The spinless Salpeter equation for two quarks of mass 0.25 GeV in a Song–Lin-type potential

In the continuum in three dimensions (ħ = c = 1, r in GeV⁻¹), H = 2√(p² + 0.0625) + V(r), with V = −0.9/√r + 0.5√r. Bound the lowest level E for ℓ = 0, 1 and 2. Gaps are relative to the kinetic energy, without the rest mass.

Bounds are rounded outwards (lower ones down, upper ones up). Gaps and other percentages come from the printed numbers.

Two local substitutes for the root give lower bounds. One is Herbst's inequality, which in the sector ℓ is |p| ≥ C/r with C = 2Γ(ℓ/2 + 1)²/Γ(ℓ/2 + ½)². It's applied after √(p² + 0.0625) ≥ s|p| + 0.25√(1 − s²) for any s in [0, 1]. The other uses that the square root is operator monotone: for any φ(r), 0.0625 + p² ≥ M = 0.0625 + φ′ + (2ℓ + 2)φ/r − φ², so H ≥ V + 2√M if M ≥ 0. From above, the root lies below each tangent (0.0625 + p² + μ²)/(2μ), which gives a Schrödinger operator, and Ritz's method can take it exactly in momentum space. All bounds are proved in interval arithmetic. Brackets show the gap to the best bound on the other side.

For ℓ = 0, where the kinetic energy is about 0.499 (uncertified):
- With C = 2/π and s = 0.85, V + 1.7C/r ≥ 0.5973, with its minimum at r ≈ 1.6, and the mass adds about 0.2634, so E ≥ 0.860 (77%).
- φ = 5/(10 + r) gives M = 0.0625 + 10/(r(10 + r)) − 30/(10 + r)² and E ≥ 1.093 (31%), tightest at r ≈ 2.6.
- φ = 16.4/(10 + r) − 7.09/(5 + r) gives M = 0.0625 − 14.18/(r(5 + r)) + 32.8/(r(10 + r)) − 43.1781/(5 + r)² + 232.552/((10 + r)(5 + r)) − 285.36/(10 + r)² and E ≥ 1.205 (8.2%), tightest at r ≈ 1.8.
- The best φ solves a Klein–Gordon problem: a validated node count shows 0.0625 + p² ≥ max(1.216 − V, 0)²/4, so E ≥ 1.216 (6.0%).
- The nonrelativistic tangent μ = 0.25 adds 0.5 to the level of p²/0.25 + V, at most 0.9382, so E ≤ 1.439 (45%).
- The tangent μ = 0.49 adds about 0.6176 to the level of p²/0.49 + V, at most 0.6920, so E ≤ 1.310 (19%).
- The radial function e^(−0.49r) has ⟨V⟩ = 69√2 √π/700 ≈ 0.2471 and ⟨p²⟩ = 0.2401, so Jensen's inequality would put its kinetic term below 1.1002. Its momentum density, ∝ p²/(p² + 0.2401)⁴, gives about 0.9997, so E ≤ 1.247 (6.2%).
- Polynomials of 4, 6 and 8 terms times e^(−0.8r) give E ≤ 1.24621, 1.24605 and 1.24604 (1.6 s).
So 1.216 ≤ E ≤ 1.24604, a gap of 6.0%. The last Ritz step gained under 0.1% of that.

For ℓ = 1, where the kinetic energy is about 0.530 (uncertified):
- With C = π/2 and s = 0.86, V + 1.72C/r ≥ 1.2239, with its minimum at r ≈ 3.8, and the mass adds about 0.2551, so E ≥ 1.479 (42%).
- φ = 10/(20 + r) gives M = 0.0625 + 40/(r(20 + r)) − 110/(20 + r)² and E ≥ 1.620 (16%), tightest at r ≈ 4.5.
- φ = 4.6/(20 + r) + 0.0777r e^(−0.1r) gives M = 0.0625 + 0.3885e^(−0.1r) − 0.00777r e^(−0.1r) − 0.00603729r²e^(−0.2r) + 18.4/(r(20 + r)) − 0.71484r e^(−0.1r)/(20 + r) − 25.76/(20 + r)² and E ≥ 1.691 (2.5%), tightest at r ≈ 3.3 and 7.2.
- The best φ gives E ≥ 1.693 (2.1%).
- The nonrelativistic tangent μ = 0.25 adds 0.5 to the level of p²/0.25 + V, at most 1.4005, so E ≤ 1.901 (39%).
- The tangent μ = 0.51 adds about 0.6325 to the level of p²/0.51 + V, at most 1.1131, so E ≤ 1.746 (10%).
- The radial function r e^(−0.49r) has ⟨V⟩ = 171√2 √π/640 ≈ 0.6697 and ⟨p²⟩ = 0.2401, so Jensen's inequality would put its kinetic term below 1.1002. Its momentum density, ∝ p⁴/(p² + 0.2401)⁶, gives about 1.0364, so E ≤ 1.707 (2.6%).
- Polynomials of 4, 6 and 8 terms times r e^(−0.5r) give E ≤ 1.70420, 1.70418 and 1.70418 (1.6 s).
So 1.693 ≤ E ≤ 1.70418, a gap of 2.1%. The last Ritz step gained under 0.1% of that.

For ℓ = 2, where the kinetic energy is about 0.574 (uncertified):
- With C = 8/π and s = 0.88, V + 1.76C/r ≥ 1.603, with its minimum at r ≈ 5.7, and the mass adds about 0.2375, so E ≥ 1.840 (29%).
- φ = 12/(20 + r) gives M = 0.0625 + 72/(r(20 + r)) − 156/(20 + r)² and E ≥ 1.938 (12%), tightest at r ≈ 6.5.
- φ = 16.7/(20 + r) − 0.687e^(−0.2r) gives M = 0.0625 − 4.122e^(−0.2r)/r + 0.1374e^(−0.2r) − 0.471969e^(−0.4r) + 100.2/(r(20 + r)) + 22.9458e^(−0.2r)/(20 + r) − 295.59/(20 + r)² and E ≥ 1.995 (2.1%), tightest at r ≈ 2.1 and 7.3.
- The best φ gives E ≥ 2.0013 (1.0%).
- The nonrelativistic tangent μ = 0.25 adds 0.5 to the level of p²/0.25 + V, at most 1.72245, so E ≤ 2.2225 (39%).
- The tangent μ = 0.54 adds about 0.65574 to the level of p²/0.54 + V, at most 1.38421, so E ≤ 2.0400 (6.7%).
- The radial function r² e^(−0.5r) has ⟨V⟩ = 10857√π/20480 ≈ 0.93963 and ⟨p²⟩ = 0.25, so Jensen's inequality would put its kinetic term below 1.11804. Its momentum density, ∝ p⁶/(p² + 0.25)⁸, gives about 1.06984, so E ≤ 2.0095 (1.4%).
- Polynomials of 4, 6 and 8 terms times r² e^(−0.5r) give E ≤ 2.007246, 2.007224 and 2.007223 (1.3 s).
So 2.0013 ≤ E ≤ 2.007223, a gap of 1.0%. The last Ritz step gained under 0.1% of that.

The step from ℓ = 0 to ℓ = 1 is therefore between 0.446 and 0.489 GeV.